The mixture A₂₀B₁₀ in a two-dimensional trap, with Gaussian forces

20 bosons A of mass 1 and ten bosons B of mass 2 move in ℝ², each with p²/2m + ½mx² (ħ = ω = 1). A pair at distance r has V = 0.4 exp(−r²/2.25) for AA, V = −0.4 exp(−r²/2.25) for AB and V = 0.4 exp(−r²/2.25) for BB. E is the ground-state energy.

Bounds, including those on the pairs' levels, are rounded outwards (lower ones down, upper ones up). The gap and percentages come from the printed numbers.

The total mass is 20 + 20 = 40. Post's identity makes H − 1 a sum of pair terms ½wp² + ½kr² + V, with k = mm′/40 and w = (m + m′)²/(40mm′). Bazley's projection certifies their levels.
pair | number | k | w | √(wk) | first order | level ≥
AA | 190 | 1/40 | 1/10 | 0.05000 | 0.0500 + 0.2118 | 0.1545
AB | 200 | 1/20 | 9/80 | 0.07500 | 0.0750 − 0.2400 | −0.2081
BB | 45 | 1/10 | 1/10 | 0.1000 | 0.1000 + 0.2769 | 0.3206
So E ≥ 1 + 190 × 0.1545 − 200 × 0.2081 + 45 × 0.3206 = 3.1620.

The internal kinetic energy of A₂₀ and B₁₀ can be reshared, since any normalized mix of pᵢ − P/N, pⱼ − P′/N′ and two species' relative momentum is conjugate to r, with P and P′ their total momenta. A share s from N bosons of total mass M gives like pairs w = 4s/M, and n unlike pairs √w = Σ√(s(N − 1)²/Mn) + √((M + M′)²/40MM′n). A gives 0.18 (was 1/2) to AA and 0.82 (was 1/2) to AB; B gives 0.91 (was 1/2) to AB and 0.09 (was 1/2) to BB (0.51 s to optimize).
pair | w, rounded down | √(wk) | first order | level ≥
AA | 0.18 × 1/5 ≥ 0.036000 | 0.03000 | 0.0300 + 0.2609 | 0.1353
AB | [√(0.82 × 361/4000) + √(0.91 × 81/4000) + √(1/2000)]² ≥ 0.18502 | 0.09618 | 0.0962 − 0.2156 | −0.1613
BB | 0.09 × 1/5 ≥ 0.018000 | 0.04243 | 0.0424 + 0.3365 | 0.2866
Now E ≥ 1 + 190 × 0.1353 − 200 × 0.1613 + 45 × 0.2866 = 7.3440.

From above take exp(−½Σar²), with a = −0.0066 for AA, 0.091 for AB and 0.042 for BB. A pair has ⟨r²⟩ = R and ⟨exp(−r²/2.25)⟩ = (1 + R/2.25)^(−1), where R is its resistance in a network of conductances a. Modes within A have stiffness −20 × 0.0066 + 10 × 0.091 = 0.778 and within B have stiffness 20 × 0.091 + 10 × 0.042 = 2.24. Energies are rounded up.
pair | R | (1/2)a(1/m + 1/m′) | (1/2)kR | ⟨V⟩ | all such pairs
AA | 2/0.778 ≈ 2.571 | −0.0066 | 0.0322 | 0.1867 | 40.3370
AB | (19/20)/0.778 + (9/10)/2.24 + 1/18.20 ≈ 1.678 | 0.0683 | 0.0420 | −0.2291 | −23.7600
BB | 2/2.24 ≈ 0.8929 | 0.0210 | 0.0447 | 0.2864 | 15.8445
With the centre of mass, E ≤ 33.4215.

So 7.3440 ≤ E ≤ 33.4215. The gap 26.0775 is 28% of the trial state's Σ|⟨V⟩| = 94.2, and resharing closed 14% of Post's. Gaussians of the unrounded widths overshoot the reshared levels by totals of 17.2144 for AA, 5.8675 for AB and 2.4561 for BB, leaving 0.5395 for the trial state's extra kinetic energy and rounding. Whether E is above the free 30 stays open.

Changing only AB gives:
V for AB | A's share to AB | Post | reshared | upper
0.4 exp(−r²/2.25) | 0.4 | 91.022 | 91.172 | 104.163
−0.2 exp(−r²/2.25) | 0.72 | 33.142 | 35.060 | 54.842
−0.8 exp(−r²/2.25) | 0.999 | −61.398 | −74.630 (dropping AA's V) | −17.829